Choosing N-representability conditions beyond P, Q and G: 4 electrons in 8 orbitals of Be₃ as a straight chain with spacing 2.50 Å

Be₃, as a straight chain with spacing 2.50 Å. It lies along z. We keep 4 electrons in 8 localized RHF/6-31G orbitals, and freeze the other 8. Filled in the mean field: 1 = σ(Be1–Be2), 2 = π(Be1–Be2–Be3). Empty: 3 = pz(Be1), 4 = pz(Be3), 5 = p(Be1), 6 = p(Be3), 7 = π*(Be1–Be2), 8 = σ*(Be1–Be2).

H = Σ h_pq E_pq + ½ Σ (pq|rs)(E_pq E_rs − δ_qr E_ps), where E_pq = a_p†a_q + b_p†b_q, and a and b annihilate up and down electrons. Our bounds are for this finite model, defined by these rounded integrals, with h_pq = h_qp, (pq|rs) = (qp|rs) = (rs|pq) and all others zero. Repulsion integrals under 3 were replaced by their mean field. All energies are in millihartree.
h11 = −1111, h22 = −793, h33 = −843, h44 = −492, h55 = −860, h66 = −515, h77 = −816, h88 = −850, h13 = −85, h14 = −13, h18 = 23, h27 = −37, h34 = 6, h38 = 88, h48 = −4, h56 = 7
(11|11) = 342, (11|22) = 224, (11|33) = 320, (11|44) = 116, (11|55) = 322, (11|66) = 120, (11|77) = 298, (11|88) = 330, (22|22) = 232, (22|33) = 186, (22|44) = 186, (22|55) = 190, (22|66) = 190, (22|77) = 219, (22|88) = 259, (33|33) = 403, (33|44) = 94, (33|55) = 339, (33|66) = 98, (33|77) = 299, (33|88) = 261, (44|44) = 403, (44|55) = 98, (44|66) = 339, (44|77) = 122, (44|88) = 146, (55|55) = 371, (55|66) = 101, (55|77) = 293, (55|88) = 270, (66|66) = 371, (66|77) = 126, (66|88) = 151, (77|77) = 302, (77|88) = 282, (88|88) = 406
(12|12) = 27, (13|13) = 57, (15|15) = 57, (17|17) = 39, (18|18) = 68, (23|23) = 5, (24|24) = 5, (25|25) = 5, (26|26) = 5, (27|27) = 57, (28|28) = 18, (35|35) = 22, (37|37) = 17, (38|38) = 10, (46|46) = 22, (48|48) = 3, (57|57) = 15, (58|58) = 23, (78|78) = 28
(11|13) = 38, (11|14) = 13, (11|18) = 19, (11|27) = 41, (11|34) = 4, (11|38) = 18, (11|48) = 11, (22|13) = 25, (22|18) = −24, (22|27) = −24, (22|34) = 3, (22|38) = 6, (33|13) = −23, (33|14) = 15, (33|18) = 57, (33|27) = 70, (33|38) = 8, (33|48) = 11, (44|13) = 13, (44|14) = −15, (44|18) = −19, (44|27) = −42, (44|48) = −11, (55|14) = 16, (55|18) = 62, (55|27) = 65, (55|38) = 12, (55|48) = 12, (66|13) = 13, (66|14) = −11, (66|18) = −21, (66|27) = −43, (66|48) = −12, (77|13) = 7, (77|14) = 12, (77|18) = 31, (77|27) = 42, (77|38) = 10, (77|48) = 7, (88|13) = 53, (88|14) = 8, (88|18) = −48, (88|27) = −11, (88|34) = 5, (88|38) = 16, (88|48) = 7
(12|17) = 21, (12|23) = 3, (12|28) = −6, (12|37) = −3, (12|47) = 3, (12|78) = 25, (13|18) = −12, (13|27) = −11, (13|34) = 4, (13|38) = 17, (14|18) = 6, (14|27) = 6, (15|35) = −7, (15|45) = 5, (15|58) = 34, (17|28) = 14, (17|37) = −9, (17|47) = 3, (17|78) = 24, (18|27) = 47, (18|38) = 8, (18|48) = 3, (23|37) = 8, (25|57) = 8, (27|48) = 7, (28|37) = −3, (28|78) = −4, (35|58) = −4, (37|78) = −4, (45|58) = 3, (47|78) = 3

How cheaply can we bound the energy E of the lowest singlet to within 0.4? The variational 2-RDM (two-electron reduced density matrix) lower bound, or bootstrap, is a semidefinite program. Its unknowns are the one- and two-body moments (expectation values), and it minimizes ⟨H⟩ under conditions that the true state meets. The moments that it finds, the minimizer, need not be those of any state. They can be taken real, and averaged over spin rotations and the changes of orbitals' signs that leave H unchanged. We start with the sum rules ⟨N⟩ = 4, ⟨E_pq N⟩ = 4⟨E_pq⟩ and ⟨S²⟩ = 0, and with ⟨O†O⟩ ≥ 0 for every O that removes two electrons (the P condition), adds two (Q) or moves one (G). At each step we try further conditions, going on to larger ones, up to a limit, if none gains much. We shortlist them by their results, and from that list keep the cheapest that meets the target, or else the cheapest that gains at least half as much as the best.

For orbital 1, say, n1 = E11, m1 = 2 − n1, q1 = n1 − 1, S1 is its spin, and s1 and d1 project on single and double occupation. A configuration lists the number of electrons in each orbital. The upper bound comes from a trial state, here the lowest singlet eigenvector, at −2491.313. Its main configurations, with their weights rounded down, are 21100000 60.2%, 21000001 21.7%, 20100010 5.9%, 11100001 4.3%, 11200000 2.8%, 20000011 1.2%. Numbers are computed in floating point unless they are called proved. Proved bounds are rounded outwards. Unproved energies and gains can be off by 1 in their last digit, as we round them so that they add up. Working uses the printed numbers, an expectation value given without working uses the unrounded moments, and a 0 may be a small number rounded.

Step 1. P, Q and G give −2497.516, which leaves a gap of 6.203. We show a few of the moments, rounded, in units of 10⁻⁴. We mostly pick ones that differ a lot from the trial state's, or that a test below depends on.
moment | meaning | trial state | minimizer
d5 | p(Be1) doubly occupied | 109 | 174
m1q2 | holes in σ(Be1–Be2) times excess electrons in π(Be1–Be2–Be3) | −49 | −368
S2·S5 | spin correlation of π(Be1–Be2–Be3) and p(Be1) | 0 | −69
S5·S8 | spin correlation of p(Be1) and σ*(Be1–Be2) | 0 | 27
S7·S8 | spin correlation of π*(Be1–Be2) and σ*(Be1–Be2) | −102 | −16
E51² | a pair from σ(Be1–Be2) to p(Be1) | −1628 | −2114
E81E72 | electrons from σ(Be1–Be2) to σ*(Be1–Be2) and from π(Be1–Be2–Be3) to π*(Be1–Be2) | 65 | −287
Against the trial state, the minimizer changes the terms of H that move no electrons by +3.07. Among the others, it saves most on moving two electrons from σ(Be1–Be2) and π(Be1–Be2–Be3) to π*(Be1–Be2) and σ*(Be1–Be2) (−3.64), then a pair from σ(Be1–Be2) to p(Be1) (−2.77), then a pair from σ(Be1–Be2) to pz(Be1) (−1.99).

Erdahl's T1 condition is ⟨O†O + OO†⟩ ≥ 0 for any sum O of products of three annihilators. The three-body terms cancel. T2 is like T1, but for products of a creator followed by two annihilators. The negative eigenvalues of the whole T1 matrix, over spin orbitals, add up to −852 in those units, with most weight on products of the orbitals 117 (13%), 118 (11%), 115 (7%) and 138 (7%). Those of T2 add up to −11373, led by 7†18 (3%), 2†13 (3%), 7†27 (3%) and 8†17 (3%).

To find the numbered tests, we scan thousands of simple inequalities at the minimizer, and pick a few that it breaks, favouring short ones with a large estimated gain.

(1) This tests the spins and occupations of p(Be1) and σ*(Be1–Be2) with the T2 operators u = E58a5, v = n5a8 and w = E51a5, writing (u,v) for ⟨u†v + vu†⟩.
(u,u) = ⟨n5 − d5 − 2 S5·S8⟩ = 360 − 174 − 2(27) = 132
(v,v) = ⟨n5 + 2 d5⟩ = 360 + 2(174) = 708
(w,w) = ⟨n5 − d5 − 2 S1·S5⟩ = 360 − 174 − 2(8) = 170
(u,v) = ⟨−½ n5 − d5⟩ = −½(360) − 174 = −354
(u,w) = ⟨½ E81n5 + E51E85⟩ = ½(−14) + (−23) = −30
(v,w) = 0
For O = 6u + 3v + w, (O,O) = 36(132) + 9(708) + 170 + 36(−354) + 12(−30) + 6(0) = −1810, which is impossible. The trial state gives 111.

(2) W = S2·S5 − S5·S8 vanishes unless p(Be1) has an unpaired electron. If only orbital 2 has one too, W ≥ −¾, and if only 8 has, W ≥ −¼. If both have, W is 0 in the quartet and ±½√3 in the doublets. So, rounding down, W ≥ −⅞ s5.
⟨⅞ s5 + S2·S5 − S5·S8⟩ = ⅞(13) + (−69) − 27 ≈ −85, which is impossible. The trial state gives 0.1.

T2′ extends T2 by letting each of its two squares add its own single annihilators, on any of the same orbitals, to O. Braces limit O to some orbitals. Doublet or quartet limits O to that spin. We can ask that a few orbitals have a positive reduced density matrix, with only the electron numbers and spins that the other orbitals can complete. Its higher moments are new unknowns, shared with any other condition on those orbitals.
A condition's cost is its number of Lagrange multipliers: one for an equation or inequality, and r(r + 1)/2 for each spin block with r rows, which makes 6304 for P, Q and G. Its least eigenvalue is that of its matrix at the current minimizer, in the moments' units, with a row for each distinct product of operators. Its gain is the rise in the bound when we add it and solve again. A density matrix has a row for each allowed state. Higher moments are chosen to make the least eigenvalue as large as possible, even where kept conditions share them.
To search for good orbitals for a type of condition, we estimate the gains of many choices, solve with up to three of the most promising, and list the best. Other candidates may just take the orbitals of a numbered test. In all we solve with 11 conditions, and list 7.
condition | cost | least eigenvalue | gain
(1) alone | 1 | – | 0.113
quartet T2 on {2,5,7} | 45 | −44 | 0.451
T2′ on {2,7} | 81 | −37 | 0.194
density matrix of {2,5,8} | 91 | −4.9 | 0.171
density matrix of {1,3,8} | 91 | −9.8 | 1.000
T1 on {1,2,3,8} | 220 | −11 | 0.010
T2 on {1,5,8} | 423 | −41 | 0.297
We keep the density matrix of {1,3,8}, and the gap falls to 5.203.

Step 2.
moment | meaning | trial state | minimizer
d5 | p(Be1) doubly occupied | 109 | 158
n6 | electrons in p(Be3) | 0 | 216
s2 | π(Be1–Be2–Be3) singly occupied | 9201 | 8807
S2·S5 | spin correlation of π(Be1–Be2–Be3) and p(Be1) | 0 | −44
E81E72 | electrons from σ(Be1–Be2) to σ*(Be1–Be2) and from π(Be1–Be2–Be3) to π*(Be1–Be2) | 65 | −303

The negative eigenvalues of T1 add up to −625, led by 117 (17%), 138 (9%), 118 (8%) and 178 (8%). Those of T2 add up to −8990, led by 2†13 (3%), 7†27 (3%), 2†17 (3%) and 7†17 (3%).

(3) An odd number of electrons in π(Be1–Be2–Be3) leaves a net spin. With Y = q2 and T = S2 + 2 S5, Y + 2Tz is odd, so its square is at least 1, and averaging over rotations gives 3Y² + 4T² ≥ 3.
⟨Y²⟩ = ⟨1 − s2⟩ = 10000 − 8807 = 1193
⟨T²⟩ = ⟨¾ s2 + 3 s5 + 4 S2·S5⟩ = ¾(8807) + 3(10) + 4(−44) ≈ 6459
⟨3Y² + 4T² − 3⟩ = 3(1193) + 4(6459) − 30000 = −585, which is impossible. The trial state gives 0.8.

(4) This tests the spins and occupations of pz(Be1) and p(Be1) with the T2 operators u = E53a5 and v = n5a3.
(u,u) = ⟨n5 − d5 − 2 S3·S5⟩ = 325 − 158 − 2(18) = 131
(v,v) = ⟨n5 + 2 d5⟩ = 325 + 2(158) = 641
(u,v) = ⟨−½ n5 − d5⟩ = −½(325) − 158 = −320.5
For O = 2u + v, (O,O) = 4(131) + 641 + 4(−320.5) = −117, which is impossible. The trial state gives 0.2.

We solve with 11 conditions, and list 8.
condition | cost | least eigenvalue | gain
(3) alone | 1 | – | 0.085
(4) with any coefficients | 3 | −22 | 0.049
density matrix of {3,5} | 15 | −7.6 | 0.064
T1 on {1,2,3} | 37 | 158 | 0.000
quartet T2 on {2,5,7} | 45 | −32 | 0.313
(3) for every choice of orbitals | 56 | – | 0.085
T2′ on {2,7} | 81 | −30 | 0.146
density matrix of {1,2,7,8} | 507 | −7.6 | 2.149
We keep the density matrix of {1,2,7,8}, and the gap falls to 3.054.

Step 3.
moment | meaning | trial state | minimizer
d5 | p(Be1) doubly occupied | 109 | 160
n6 | electrons in p(Be3) | 0 | 206
s2 | π(Be1–Be2–Be3) singly occupied | 9201 | 8816
S2·S5 | spin correlation of π(Be1–Be2–Be3) and p(Be1) | 0 | −62
E51² | a pair from σ(Be1–Be2) to p(Be1) | −1628 | −2057

The negative eigenvalues of T1 add up to −221, led by 118 (16%), 117 (14%), 123 (14%) and 128 (8%). Those of T2 add up to −4010, led by 1†12 (4%), 5†25 (4%), 1†13 (3%) and 2†13 (3%).

(5) The spin of p(Be1) can't pair fully with π(Be1–Be2–Be3) and π*(Be1–Be2) at once. They have spin j ≤ 1, and its product with a spin ½ is at least −(j + 1)/2. So S5·(S2 + S7) ≥ −s5.
⟨s5 + S2·S5 + S5·S7⟩ = 23 + (−62) + (−12) = −51, which is impossible. The trial state gives 0.1.

Three sets in braces give the orbitals for each of O's three factors.
We solve with 24 conditions, and list 12. From a long list like this one we also drop some at random, but never the best of all.
condition | cost | least eigenvalue | gain
T2′ on {2,5} | 81 | −30 | 0.176
density matrix of {2,5,7} | 91 | −4.4 | 0.312
(5) for every choice of orbitals | 168 | – | 0.206
T2 on {5}†{1,2,5}{5,7,8} | 189 | −38 | 0.320
density matrices of {2,3,5}, {2,5,6}, {2,5,7} and {2,5,8} | 364 | −4.5 | 0.336
T2′ on {2,5,7} | 606 | −38 | 0.226
T1 on {1,2,3,4,5} | 875 | 52 | 0.000
density matrices of {2,3,5,7} and {2,5,6,7} | 1014 | −2.4 | 0.341
quartet T2 on {1,2,3,5,8}†{1,3,5,7}{2,3,5,7} | 1275 | −44 | 0.324
T2′ on {2,5,6,7} | 2928 | −39 | 0.248
quartet T2 on {1,2,3,4,5,8}†{1,3,5,7,8}{2,3,5,7,8} | 4095 | −69 | 0.763
T1 on {1,2,3,4,5,7,8} | 6958 | −32 | 0.402
We keep quartet T2 on {1,2,3,4,5,8}†{1,3,5,7,8}{2,3,5,7,8}, and the gap falls to 2.291.

Step 4.
moment | meaning | trial state | minimizer
d5 | p(Be1) doubly occupied | 109 | 131
n6 | electrons in p(Be3) | 0 | 225
s2 | π(Be1–Be2–Be3) singly occupied | 9201 | 8796
E51E85 | electrons from σ(Be1–Be2) to p(Be1) and from p(Be1) to σ*(Be1–Be2) | 32 | 14
E81E72 | electrons from σ(Be1–Be2) to σ*(Be1–Be2) and from π(Be1–Be2–Be3) to π*(Be1–Be2) | 65 | −106
Against the trial state, the minimizer changes the terms of H that move no electrons by −0.97. Among the others, it saves most on moving two electrons from σ(Be1–Be2) and π(Be1–Be2–Be3) to π*(Be1–Be2) and σ*(Be1–Be2) (−1.83), then a pair from σ(Be1–Be2) to p(Be1) (−1.21), then a pair from σ(Be1–Be2) to pz(Be1) (−0.86).

The negative eigenvalues of T1 add up to −138, led by 118 (21%), 123 (17%), 117 (15%) and 115 (13%). Those of T2 add up to −2179, led by 2†12 (3%), 7†18 (2%), 5†56 (2%) and 3†13 (2%).

(6) This tests the amplitude for moving an electron from σ(Be1–Be2) to σ*(Be1–Be2) with the T2 operators u = E58a5, v = E51a5, w = n5a8 and x = n5a1.
(u,u) = ⟨n5 − d5 − 2 S5·S8⟩ = 282 − 131 − 2(11) = 129
(v,v) = ⟨n5 − d5 − 2 S1·S5⟩ = 282 − 131 − 2(4) = 143
(w,w) = ⟨n5 + 2 d5⟩ = 282 + 2(131) = 544
(x,x) = ⟨n5 + 2 d5⟩ = 282 + 2(131) = 544
(u,v) = ⟨½ E81n5 + E51E85⟩ = ½(−66) + 14 = −19
(u,w) = ⟨−½ n5 − d5⟩ = −½(282) − 131 = −272
(u,x) = 0
(v,w) = 0
(v,x) = ⟨−½ n5 − d5⟩ = −½(282) − 131 = −272
(w,x) = 0
For O = 6u + 4v + 3w + 2x, (O,O) = 36(129) + 16(143) + 9(544) + 4(544) + 48(−19) + 36(−272) + 24(0) + 24(0) + 16(−272) + 12(0) = −1052, which is impossible. The trial state gives 2.7.

A triangle inequality says that the probabilities of an occupation pattern on three spin orbitals and of its opposite have a nonnegative sum.
We solve with 10 conditions, and list 9.
condition | cost | least eigenvalue | gain
T2 on {5}†{5}{1,8} | 13 | −14 | 0.050
T2 on {1,5,8} | 423 | −14 | 0.051
density matrices of {1,4,5,8} and {1,5,6,8} | 1014 | −3.2 | 0.307
all triangle inequalities | 1120 | −4.0 | 0.001
quartet T2 on {1,2,3,4,7,8}†{1,3,7,8}{2,3,7,8} | 1830 | −15 | 0.112
T1 on {1,2,3,4,5,7,8} | 6958 | −27 | 0.347
quartet T2 on {1,2,3,4,5,6,7,8}†{1,3,4,5,7,8}{2,3,4,5,7,8} | 14196 | −26 | 0.457
all of T1 | 15792 | −29 | 0.359
T2′ on {1,2,3,7,8}†{1,2,3,8}{1,2,3,4,7,8} | 17363 | −44 | 0.799
We keep quartet T2 on {1,2,3,4,5,6,7,8}†{1,3,4,5,7,8}{2,3,4,5,7,8}, and the gap falls to 1.834.

Step 5.
moment | meaning | trial state | minimizer
n6 | electrons in p(Be3) | 0 | 206
s2 | π(Be1–Be2–Be3) singly occupied | 9201 | 8883
q2n6 | excess electrons in π(Be1–Be2–Be3) times electrons in p(Be3) | 0 | −201
E51² | a pair from σ(Be1–Be2) to p(Be1) | −1628 | −1837
E81E72 | electrons from σ(Be1–Be2) to σ*(Be1–Be2) and from π(Be1–Be2–Be3) to π*(Be1–Be2) | 65 | −110

The negative eigenvalues of T1 add up to −71, led by 118 (32%), 117 (16%), 115 (15%) and 113 (10%). Those of T2 add up to −704, led by 5†56 (4%), 3†13 (4%), 2†12 (3%) and 5†55 (3%).

condition | cost | least eigenvalue | gain
all triangle inequalities | 1120 | −1.5 | 0.000
quartet T2 on {2,3,5,7,8}†{1,3,5,6,7,8}{2,3,5,6,7,8} | 5565 | −6.6 | 0.002
T2′ on {1,2,3,7,8} | 10455 | −22 | 0.382
all of T1 | 15792 | −17 | 0.227
T2′ on {1,2,3,5,7,8} | 30201 | −87 | 1.131
T2 on {1,2,3,5,7,8}†{1,3,5,7,8}{1,2,3,4,5,7,8} | 43845 | −24 | 0.746
We keep T2′ on {1,2,3,5,7,8}, and the gap falls to 0.703.

Step 6.
moment | meaning | trial state | minimizer
n4 | electrons in pz(Be3) | 76 | 161
n6 | electrons in p(Be3) | 0 | 48
s2 | π(Be1–Be2–Be3) singly occupied | 9201 | 9103
E43 | an electron from pz(Be1) to pz(Be3) | −693 | −790
E81E72 | electrons from σ(Be1–Be2) to σ*(Be1–Be2) and from π(Be1–Be2–Be3) to π*(Be1–Be2) | 65 | 24

The negative eigenvalues of T2 add up to −236, led by 5†56 (6%), 7†25 (3%), 7†27 (3%) and 5†15 (3%).

We solve with 5 conditions, and list 4.
condition | cost | least eigenvalue | gain
density matrix of {2,5,6,7} | 507 | −0.31 | 0.020
density matrices of {2,4,5,6} and {2,5,6,7} | 1014 | −0.31 | 0.028
quartet T2 | 25200 | −4.0 | 0.010
T2 on {1,2,3,5,7,8}†{1,3,5,7,8}{1,2,3,4,5,7,8} | 43845 | −5.1 | 0.086
We keep T2 on {1,2,3,5,7,8}†{1,3,5,7,8}{1,2,3,4,5,7,8}, and the gap falls to 0.617.

In one more step we solve with 3 conditions, but the one that we would keep narrows the gap by only 5%. We stop without it.

These six additions cost 92935, and fall short of the target. Leaving out each addition in turn would lose 0.028, 0.245, 0.000, 0.035, 0.471 and 0.086. For comparison, P, Q and G would leave 5.060 with all of T1 at a cost of 15792, or 0.298 with all of T2′ at a cost of 164856.

For the conditions that we kept, the Lagrange multipliers write H as a constant plus terms with nonnegative expectation values (a sum-of-squares certificate, too long to print). Rounding them and the trial state, checking in exact arithmetic and rounding the result outwards proves −2491.930 ≤ E ≤ −2491.312.
Evaluating the certificate in the trial state shows where the remaining gap is, rounded so as to add up: 0.064 in P, 0.025 in Q, 0.099 in G, 0.017 in the density matrix of {1,3,8}, 0.036 in the density matrix of {1,2,7,8}, 0.056 in quartet T2 on {1,2,3,4,5,6,7,8}†{1,3,4,5,7,8}{2,3,4,5,7,8}, 0.205 in T2′ on {1,2,3,5,7,8} and 0.115 in T2 on {1,2,3,5,7,8}†{1,3,5,7,8}{1,2,3,4,5,7,8}. The other condition has under 0.001.